A particle in a polyiamond of 34 triangles

·· ·· ·· ·· ▲A ·· ▲B ·· ·· ·· ·· ··
·· ▲C ▼D ▲E ▼F ▲G ▼H ·· ·· ·· ·· ··
▲I ▼J ▲K ▼L ▲M ▼N ▲O ▼P ▲Q ▼R ▲S ▼T
▼U ·· ▼V ·· ▼W ▲X ▼Y ▲Z ▼a ▲b ▼c ··
·· ·· ·· ·· ·· ▼d ▲e ▼f ·· ▼g ▲h ··

These equilateral triangles of side 1 are joined along their common edges. Bound the lowest eigenvalue λ₁ of the continuum −∇² with hard walls. Is the uncorrected Crouzeix–Raviart level a lower bound?

Bounds are rounded outwards (lower ones down, upper ones up), and the tabulated levels μ are rounded down. Gaps and percentages come from the printed numbers.

The area is 17√3/2, so Faber–Krahn gives λ₁ ≥ 1.234. Along the three lattice directions, chord lengths ℓ are at most (6, 4, 3) in L, M, N and O; (4, 4, 3) in W, X, Y and Z; (6, 3, 3) in P and Q. Each chord costs at least π²/ℓ², |∇ψ|² is 2/3 of the three squared derivatives' sum, and no triangle, listed or not, has a smaller Σ1/ℓ² than the first, so λ₁ ≥ (2π²/3)(1/36 + 1/16 + 1/9) ≥ 1.325.

Crouzeix–Raviart functions are linear on each triangle and match only at edge midpoints. Their lowest level μ obeys μu = 16u − 4s, where s sums u over the other edges of an edge's two triangles. By Collatz–Wielandt, the largest s/u for any positive u on the 39 inner edges bounds μ from below:

edge | u | s | s/u ≤
AF | 38 | 65 + 68 = 133 | 3.500
BH | 14 | 48 | 3.429
CD | 20 | 23 + 46 = 69 | 3.450
CJ | 23 | 20 + 20 + 40 = 80 | 3.479
DE | 46 | 20 + 65 + 75 = 160 | 3.479
EF | 65 | 38 + 46 + 75 + 68 = 227 | 3.493
EL | 75 | 46 + 65 + 66 + 86 = 263 | 3.507
FG | 68 | 38 + 65 + 48 + 87 = 238 | 3.500
GH | 48 | 14 + 68 + 87 = 169 | 3.521
GN | 87 | 68 + 48 + 95 + 94 = 305 | 3.506
IJ | 20 | 23 + 6 + 40 = 69 | 3.450
IU | 6 | 20 | 3.334
JK | 40 | 23 + 20 + 66 + 31 = 140 | 3.500
KL | 66 | 75 + 40 + 31 + 86 = 232 | 3.516
KV | 31 | 40 + 66 = 106 | 3.420
LM | 86 | 75 + 66 + 95 + 66 = 302 | 3.512
MN | 95 | 87 + 86 + 66 + 94 = 333 | 3.506
MW | 66 | 86 + 95 + 50 = 231 | 3.500
NO | 94 | 87 + 95 + 63 + 86 = 331 | 3.522
OP | 63 | 94 + 86 + 41 = 221 | 3.508
OY | 86 | 94 + 63 + 71 + 74 = 302 | 3.512
PQ | 41 | 63 + 31 + 50 = 144 | 3.513
QR | 31 | 41 + 50 + 16 = 107 | 3.452
Qa | 50 | 41 + 31 + 60 + 44 = 176 | 3.520
RS | 16 | 31 + 9 + 14 = 54 | 3.375
ST | 9 | 16 + 14 = 30 | 3.334
Sc | 14 | 16 + 9 + 23 = 48 | 3.429
WX | 50 | 66 + 71 + 39 = 176 | 3.520
XY | 71 | 86 + 50 + 39 + 74 = 249 | 3.508
Xd | 39 | 50 + 71 + 16 = 137 | 3.513
YZ | 74 | 86 + 71 + 60 + 43 = 260 | 3.514
Za | 60 | 50 + 74 + 43 + 44 = 211 | 3.517
Zf | 43 | 74 + 60 + 17 = 151 | 3.512
ab | 44 | 50 + 60 + 23 + 21 = 154 | 3.500
bc | 23 | 14 + 44 + 21 = 79 | 3.435
bg | 21 | 44 + 23 + 6 = 73 | 3.477
de | 16 | 39 + 17 = 56 | 3.500
ef | 17 | 43 + 16 = 59 | 3.471
gh | 6 | 21 | 3.500

So μ ≥ 16 − 4×331/94 = 90/47, from NO. Liu's bound 1/λ₁ ≤ 1/μ + (0.1893h)² allows for what such functions miss on triangles of side h. With h = 1 it gives λ₁ ≥ 1.791. From above, take a continuous piecewise linear ψ with these values on the lattice with h = 1/2, where dots lie on the wall:

                     ·       ·
                   ·   ·   ·   ·
         ·   ·   ·   2   ·   1   ·
       ·   2   4   6   6   3   ·
     ·   2   5   8  10   9   ·   ·   ·   ·   ·   ·   ·
   ·   1   3   5   9  13  12  10   8   5   3   1   ·
 ·   0   ·   2   ·   9  15  16  14  10   6   3   ·
   ·   ·   ·   ·   ·   9  15  15  11   6   3   ·
     ·       ·       ·   8  11   8   ·   2   ·
                       ·   5   5   ·   ·   0   ·
                         ·   ·   ·       ·   ·   ·

With Σψ² = 2915 and Σψψ′ = 7313 over neighbouring pairs, λ₁ ≤ 32(8745 − 7313)/(8745 + 7313) ≤ 2.854. On finer meshes, the same two methods give:

h | edges | μ | lower | upper | gap/upper | time
1/2 | 180 | 2.2999 | 2.253 | 2.840 | 21% | 10 ms
1/4 | 768 | 2.433 | 2.419 | 2.640 | 8.4% | 30 ms
1/8 | 3168 | 2.48746 | 2.4840 | 2.5703 | 3.4% | 70 ms
1/16 | 12864 | 2.5100 | 2.5091 | 2.5444 | 1.4% | 0.8 s (also bounding λ₂ to λ₅)

Given λ₂ ≥ 3.62 from the last mesh, Lehmann–Goerisch with 3329 quartic functions narrows this to 2.52647 ≤ λ₁ ≤ 2.52675.

At h = 1, μ ≈ 1.977. With λ₁ ≈ 2.5266, and from h = 1 to 1/16, μ/λ₁ − 1 is −22%, −9.0%, −3.7%, −1.5% and −0.66%. So μ isn't seen to exceed λ₁ on these meshes, though only Liu's term guarantees a bound. That term accounts for 17% of the slack at h = 1/2 and 5.1% at 1/16.